Quantum bond vibrations in a C₁₇H₁₃⁻ skeleton with two six-membered rings and one seven-membered ring

In a Su–Schrieffer–Heeger model without Coulomb terms, 18 π electrons in all, each of spin ½, move on 17 carbon atoms, bonded along 1–2–3–4–5–6–7–1, 4–11–12–13–14–15–16–17–12, 5–8–9–10–11. The one-electron matrix h has −t on each of the 19 bonds, and each t is the coordinate of its own untruncated oscillator, with the potential (t − 1)²/κ and the quantum ω. In units of an unstrained bond's hopping, κ = 0.6 and ω = 0.1. Enclose the ground energy E, counted from the free oscillators' zero-point energy.

Bounds are rounded outwards (lower ones down, upper ones up), and both terms of a bond's energy are rounded so as to lower it. The tables' gaps come from the printed numbers.

At t = 1, det(x + h) = (x − 1)(x + 1)(x¹⁵ − 18x¹³ + 128x¹¹ − 462x⁹ − 2x⁸ + 903x⁷ + 18x⁶ − 939x⁵ − 52x⁴ + 468x³ + 56x² − 83x − 16). The occupied Hückel levels are −2.405, −2.054, −1.696, −1.475, −1.174, −1.116, −1.000, −0.634, 0.213, which before rounding give −22.681. A Lewis structure that doubles 2–3, 4–11, 5–8, 6–7, 9–10, 12–17, 13–14, 15–16, at t = 1.6, gives E ≤ −8·2.6 = −20.8.

At any geometry the electrons' energy is at least −tr|X| + μ, with X = h − μ, and tr|X| ≤ tr(A + XA⁻¹X)/2 for every matrix A > 0. That is quadratic in the t's, so H lies above a set of softened harmonic oscillators. For μ = 0 and a diagonal A, each atom adds −A/2. A bond gains −ct², with c the mean of 1/A on its two atoms, and its ground energy is −c/(1 − κc) + (ω/2)(√(1 − κc) − 1).
A = 2.1, as in McClelland's bound, gives E ≥ −17·1.05 − 19(0.6667 + 0.0078) = −30.6655. Better, take A = 2 on the 13 atoms with two bonds and 2.4 on the four atoms with three bonds:
ten bonds of type 2–2: c = 1/2, 1 − κc = 7/10, energy −0.7143 − 0.0082
six bonds of type 2–3: c = 11/24, 1 − κc = 29/40, energy −0.6322 − 0.0075
three bonds of type 3–3: c = 5/12, 1 − κc = 3/4, energy −0.5556 − 0.0067
So E ≥ −(13·2 + 4·2.4)/2 − 10·0.7225 − 6·0.6397 − 3·0.5623 = −30.5501.

From above, relaxing the bonds to t = 1 + κp, with p the bond order, moves the levels to −3.21, −2.81, −2.34, −1.99, −1.57, −1.53, −1.41, −0.91, 0.23, at an elastic cost of 4.211. From the unrounded levels, that determinant gives E ≤ −26.869, and mixing in states with one phonon and one electron–hole pair gives E ≤ −26.932 (30 ms). The unrounded levels' HOMO–LUMO gap goes from 0.333 to 0.622. The tables give upper minus lower bound relative to the upper bound's gain over Hückel, here 4.251. The choice A = |X|, with μ at the Fermi level, makes the inequality exact at one geometry. At the relaxed one its diagonal is 1.68, 1.81, 1.67, 2.05, 2.09, 1.67, 1.82, 1.78, 1.85, 1.80, 2.06, 2.13, 1.81, 1.87, 1.84, 1.87, 1.81. The first two rows are worked above, and the last bound is a separate certificate with a full matrix A.
A | E ≥ | gap
a number | −30.6655 | 88%
by number of bonds | −30.5501 | 85%
|X| with every t ≈ 1.36 | no bound: the oscillators are unstable | undefined
|X| at the relaxed geometry | no bound: the oscillators are unstable | undefined
optimized (50 ms) | −27.178 | 5.8%

The optimized A leaves frequencies of 0.34 to 0.85 times ω. Against the determinant it loses 0.309, 6.9% of that in the potential's minimum and 93.1% in zero-point energy, while the phonon admixture gains 0.063. Uncertified:
bonds | Hückel p | relaxed t | mean t in the lower bound
1–2 | 0.60 | 1.36 | 1.36
1–7 | 0.57 | 1.32 | 1.33
2–3 | 0.70 | 1.43 | 1.41
3–4 | 0.44 | 1.25 | 1.27
4–5 | 0.54 | 1.32 | 1.30
4–11 | 0.59 | 1.37 | 1.35
5–6 | 0.40 | 1.21 | 1.24
5–8 | 0.65 | 1.41 | 1.39
6–7 | 0.73 | 1.47 | 1.44
8–9 | 0.58 | 1.34 | 1.35
9–10 | 0.72 | 1.44 | 1.42
10–11 | 0.53 | 1.32 | 1.33
11–12 | 0.41 | 1.22 | 1.23
12–13, 12–17 | 0.60 | 1.37 | 1.36
13–14, 16–17 | 0.68 | 1.41 | 1.41
14–15, 15–16 | 0.65 | 1.39 | 1.39

one change | range of relaxed t | E ≥, relaxed A | E ≥, optimized A | E ≤ | gap
ω = 0.03 | as above | unstable | −26.968 | −26.889 | 1.9%
ω = 0.3 | as above | unstable | −27.709 | −27.036 | 15%
ω = 0.5 | as above | unstable | −28.184 | −27.121 | 24%
ω = 1 | as above | unstable | −29.248 | −27.285 | 43%
κ = 0.1 | 1.04 to 1.07 | −23.441 | −23.439 | −23.390 | 6.9%
κ = 0.2 | 1.08 to 1.15 | −24.197 | −24.192 | −24.098 | 6.6%
κ = 0.3 | 1.11 to 1.23 | −24.950 | −24.942 | −24.807 | 6.3%
κ = 1.2 | 1.33 to 2.00 | unstable | −31.670 | −31.197 | 5.6%
κ = 1.5 | 1.36 to 2.31 | unstable | −33.941 | −33.340 | 5.6%